Bose–Hubbard model on the hyperkagome lattice at filling 1

Each site of the infinite hyperkagome lattice (corner-sharing triangles in three dimensions) holds any number of bosons, n = b†b. A site has 4 neighbours.
H = −Σ_⟨ij⟩ K_ij + Σ u_i, with K_ij = b_i†b_j + h.c. and u = 2n(n − 1).
Bound e, the lowest energy per site at mean density ⟨n⟩ = 1.

Bounds and percentage ranges are rounded outwards (lower ends down, upper ends up). Gaps and other percentages come from the printed numbers.

Anderson's bound writes H as a sum of overlapping cluster Hamiltonians h, each at least its lowest level. A chemical potential handles the density: replacing u by v = u + 0.4n shifts e by 0.4. Each h conserves N = Σ n, so small N can be diagonalized (levels at or near the minimum are rounded down, to certified floors). For the tail of large N, h is bounded by a sum of one-site floors, since ±K_ij ≤ n_i + n_j.
A bond has h = −K₁₂ + ¼(v₁ + v₂). On |1, 1⟩, |2, 0⟩ (symmetrized) it is [0.2, −2; −2, 1.2]. For N = 0…4 the lowest levels are 0, −0.9, −1.3616, −1.346, −0.847. For whole n the floor is 0.5n² − 1.4n ≥ n − 2.8 on each end, so h ≥ N − 5.6, which is at least −0.6 from N = 5 on. So e ≥ −0.4 + 2 × (−1.3616) ≥ −3.124.

For the star of bonds around a site, let h be 0.59u + 0.38n at the centre, plus the mean of 0.41u + 0.9n − 2K over its 4 neighbours. For N = 0…10 the lowest levels are 0, −0.7, −1.096, −1.334, −1.448, −1.4508, −1.345, −1.134, −0.818, −0.4, 0.121. For whole n the floor is 1.18n² − 2.8n ≥ 0.6n − 2.22 on the centre and 0.205n² − 0.48n ≥ 0.6n − 1.395 on each of 4 tips, so h ≥ 0.6N − 7.8, which is at least −1.2 from N = 11 on. The stars add up to H with u replaced by u + 1.28n, so e ≥ −1.28 − 1.4508 ≥ −2.731.

Trial states bound e from above. The best Gutzwiller product of one-site states that was found has probabilities P(0), P(1), … ≈ 0.262, 0.506, 0.202, 0.028, 0.002, <0.001, … with |⟨b⟩| = 0.96. From its unrounded amplitudes, on-site energy 1.181 and hopping −3.688 give e ≤ −2.507. Products of clusters of 2 sites, holding 1/4 of the bonds, give −2.519. Those of 3 sites, holding 1/2 of the bonds, give −2.537.

In the table, a cluster's bonds first have equal weights within a class, each with its share of its ends. Then each u, n and bond gets its own weight. The chemical potential is optimized for every entry. Sectors up to the listed N are certified one by one, on symmetric states, which hold the lowest level by Perron–Frobenius. A double star is a bond and every bond that touches it. A star's rim is the bonds among its tips. 'With all neighbours' adds every adjacent site, and all bonds among them. Gaps from the reweighted bounds to −2.537 are relative to T = 3.69, the size of the hopping energy in the cluster product.
clusters | sites | N ≤ | states in the largest sector | e ≥ (equal) | e ≥ (reweighted) | gap | seconds
bonds | 2 | 24 | 13 | −3.124 | −3.124 | 16% | 0.1
triangles | 3 | 8 | 10 | −2.896 | −2.896 | 9.7% | 0.05
stars | 5 | 13 | 194 | −2.736 | −2.731 | 5.3% | 0.3
stars with their rims | 5 | 13 | 386 | −2.754 | −2.731 | 5.3% | 0.5
double stars | 7 | 17 | 16597 | −2.690 | −2.679 | 3.8% | 4
bonds with all neighbours | 7 | 17 | 16597 | −2.709 | −2.679 | 3.8% | 4

Once averaged over the lattice's symmetries, a state has the same ⟨n⟩, ⟨u⟩ and ⟨K⟩ throughout each class, and reweighting exploits that. The optimum of the equally weighted double stars has these uncertified averages:
part | averages | its best share of the class's u or K
α: 2 sites of degree 4 | ⟨n⟩ = 1.00, ⟨u⟩ = 1.09 | 0.69
β: 1 site of degree 2 | ⟨n⟩ = 1.00, ⟨u⟩ = 1.04 | 0.11
γ: 4 sites of degree 1 | ⟨n⟩ = 1.00, ⟨u⟩ = 0.98 | 0.20
1 bond α–α | ⟨K⟩ = 1.84 | 0.27
2 bonds α–β | ⟨K⟩ = 1.87 | 0.24
4 bonds α–γ | ⟨K⟩ = 1.88 | 0.49
After reweighting, ⟨u⟩ = 1.06 on sites and ⟨K⟩ = 1.87 on bonds. Leaving the weights of n, of u or of the bonds unoptimized gives −2.679, −2.687 or −2.686. With all weights free, also making equivalent sites agree on every P(n) up to n = 4 adds nothing visible. At the reweighted optimum (−2.679) the 7-site cluster has N = 7, and P(n) ≈ 0.243, 0.535, 0.201, 0.020, 0.001, <0.001, … on a site of degree 4, against 0.258, 0.513, 0.202, 0.026, 0.001, <0.001, … in the cluster product. Thus −2.679 ≤ e ≤ −2.537, and the Gutzwiller bound is too high by 0.81% to 4.7% of T.

With the hopping scaled by s, using reweighted stars:
s | e ≥ | Gutzwiller e ≤ | its largest |⟨b⟩|
1/4 | −0.219 | −0.082 | 0.67
1/2 | −0.929 | −0.755 | 0.89
3/4 | −1.805 | −1.602 | 0.94
5/4 | −3.682 | −3.440 | 0.97
3/2 | −4.646 | −4.391 | 0.98
2 | −6.597 | −6.321 | 0.99
As e is concave in s, the true hopping energy at s = 1 is at least (−6.597 + 2.537)/1 = −4.06 and at most (−2.537 + 0.929)/0.5 = −3.216.